Contact forces on a line: energy bounds for AAABC with masses 1 : 1 : 1

Particles on a continuous line, at zero total momentum, have H = Σpᵢ²/2mᵢ − Σgᵢⱼ δ(xᵢ − xⱼ), with ħ = 1, masses m_A = 1, m_B = 1 and m_C = 1, and couplings g_AA = 3, g_AB = 2, g_AC = 2 and g_BC = 2. Like particles are bosons. Bound the bottom E of the spectrum of AAABC, and test its stability.

Bounds given as decimals are rounded outwards (lower ones down, upper ones up), and decimal values of ε down. Percentages come from the printed numbers.

Pairs. If the kinetic energy is shared out as Σaᵢⱼpᵢⱼ², with pᵢⱼ conjugate to xᵢ − xⱼ, each attractive pair contributes at least −g²/4a. With μ the reduced mass, the naive a = 1/(8μ) drops the pairs' overall motion, and Hall and Post's a = (mᵢ + mⱼ)/(2μΣm) does not. Their optimized version also mixes spectators' momenta into each pᵢⱼ (particles are numbered alphabetically). Percentages are gaps to the best upper bound, relative to its size.
The attractive pairs AA, AB, AC and BC get a = (1/4, 1/4, 1/4, 1/4) and E ≥ 3 × (−9) + 3 × (−4) + 3 × (−4) − 4 = −55 (105%), or a = (2/5, 2/5, 2/5, 2/5) and E ≥ 3 × (−45/8) + 3 × (−5/2) + 3 × (−5/2) − 5/2 = −275/8 (28%). With p₁₂ = (p₁ − p₂)/2, p₁₄ = (p₁ − p₄)/2 + (1/14)(p₂ + p₃) + (1/21)p₅, p₁₅ = (p₁ − p₅)/2 + (1/14)(p₂ + p₃) + (1/21)p₄ and p₄₅ = (p₄ − p₅)/2, the shares can be a = (0.4913, 0.3579, 0.3579, 0.3559), rounded down, and E ≥ −33.32 (24%).

Orderings. Cut space into the orderings of the particles, and split each contact's g into shares y and y′ for the two orderings that meet there. In one ordering, give the particles numbers u that step up by y from left to right. Completing the squares |∂ᵢΨ + 2mᵢuᵢΨ|², with Σmu shifted to 0, absorbs those shares and leaves the energy ε = −2[Σmu² − (Σmu)²/Σm], so E ≥ min ε. One choice is y = g/2. Another is Barta's, 2mᵢuᵢ = −∂ᵢ ln ψ for ψ = exp(−Σκᵢⱼ|xᵢ − xⱼ|) with κ = μg, and then ε is ψ's local energy. Mirror images are counted together.
Here κ = 3/2 (AA), 1 (AB), 1 (AC) and 1 (BC).
ordering | ε for y = g/2 | 2mu from ψ | its ε
AAABC | −158/5 | −5, −2, 1, 2, 4 | −25
AAACB | −158/5 | −5, −2, 1, 2, 4 | −25
AABAC | −122/5 | −5, −2, 0, 3, 4 | −27
AABCA | −122/5 | −5, −2, 0, 2, 5 | −29
AACAB | −122/5 | −5, −2, 0, 3, 4 | −27
AACBA | −122/5 | −5, −2, 0, 2, 5 | −29
ABAAC | −133/5 | −5, −2, 0, 3, 4 | −27
ABACA | −20 | −5, −2, 0, 2, 5 | −29
ACAAB | −133/5 | −5, −2, 0, 3, 4 | −27
BAAAC | −34 | −4, −3, 0, 3, 4 | −25
Halving is limited by BAAAC, where u = (0, 1, 5/2, 4, 5) and E ≥ −2[193/4 − (25/2)²/5] = −34 (27%). Barta's choice is limited by AABCA, and gives E ≥ −29 (8.2%).

Best shares. Maximizing min ε, with y + y′ ≥ g at each contact, is a convex problem, whose solution is rounded here. The last column compares its multipliers with the orderings' probabilities in the best one-term trial state, each rounded so that they add up to 1.
ordering | y | ε | probability
AAABC | 1.5, 1.5, 0.647, 1 | −26.82 | 0.109 / 0.113
AAACB | 1.5, 1.5, 0.647, 1 | −26.82 | 0.109 / 0.113
AABAC | 1.5, 1.023, 1.353, 0.689 | −26.82 | 0.100 / 0.101
AABCA | 1.5, 0.974, 1, 1.311 | −26.82 | 0.089 / 0.084
AACAB | 1.5, 1.023, 1.353, 0.689 | −26.82 | 0.100 / 0.101
AACBA | 1.5, 0.974, 1, 1.311 | −26.82 | 0.089 / 0.084
ABAAC | 1.39, 0.977, 1.5, 0.649 | −26.82 | 0.100 / 0.100
ABACA | 1.351, 1.026, 1.026, 1.351 | −26.82 | 0.088 / 0.084
ACAAB | 1.39, 0.977, 1.5, 0.649 | −26.82 | 0.100 / 0.100
BAAAC | 0.61, 1.5, 1.5, 0.61 | −26.81 | 0.116 / 0.120
So E ≥ −26.82, and with six decimals in y, E ≥ −26.814 (0.075%, 0.09 s).

Upper bounds. The state exp(−Σ c × gap between neighbours) is continuous if each rate c depends only on the two groups that the gap separates, and an ordering then has weight Π1/c, as does its mirror image.
Barta's ψ has c = 5 (A|AABC), 4 (B|AAAC), 4 (C|AAAB), 7 (AA|ABC), 7 (AB|AAC), 7 (AC|AAB) and 6 (BC|AAA), and the weighted mean of its ε gives E ≤ −26.76. Rates (4.9, 4.1, 4.1, 7, 7, 7, 6.2) give −26.786, and a sum of six such terms gives −26.794 (3.2 s).

Result. The same method bounds the fragments, whose energies are the break-up thresholds. For the whole cluster, −26.814 ≤ E ≤ −26.794. The thresholds obey E(AAAB) ≥ −15.888, E(AAAC) ≥ −15.888, E(AABC) ≥ −11.860 and E(AAA) + E(BC) ≥ −10.000, and the rest are no lower than the last, so AAABC is stable by at least 10.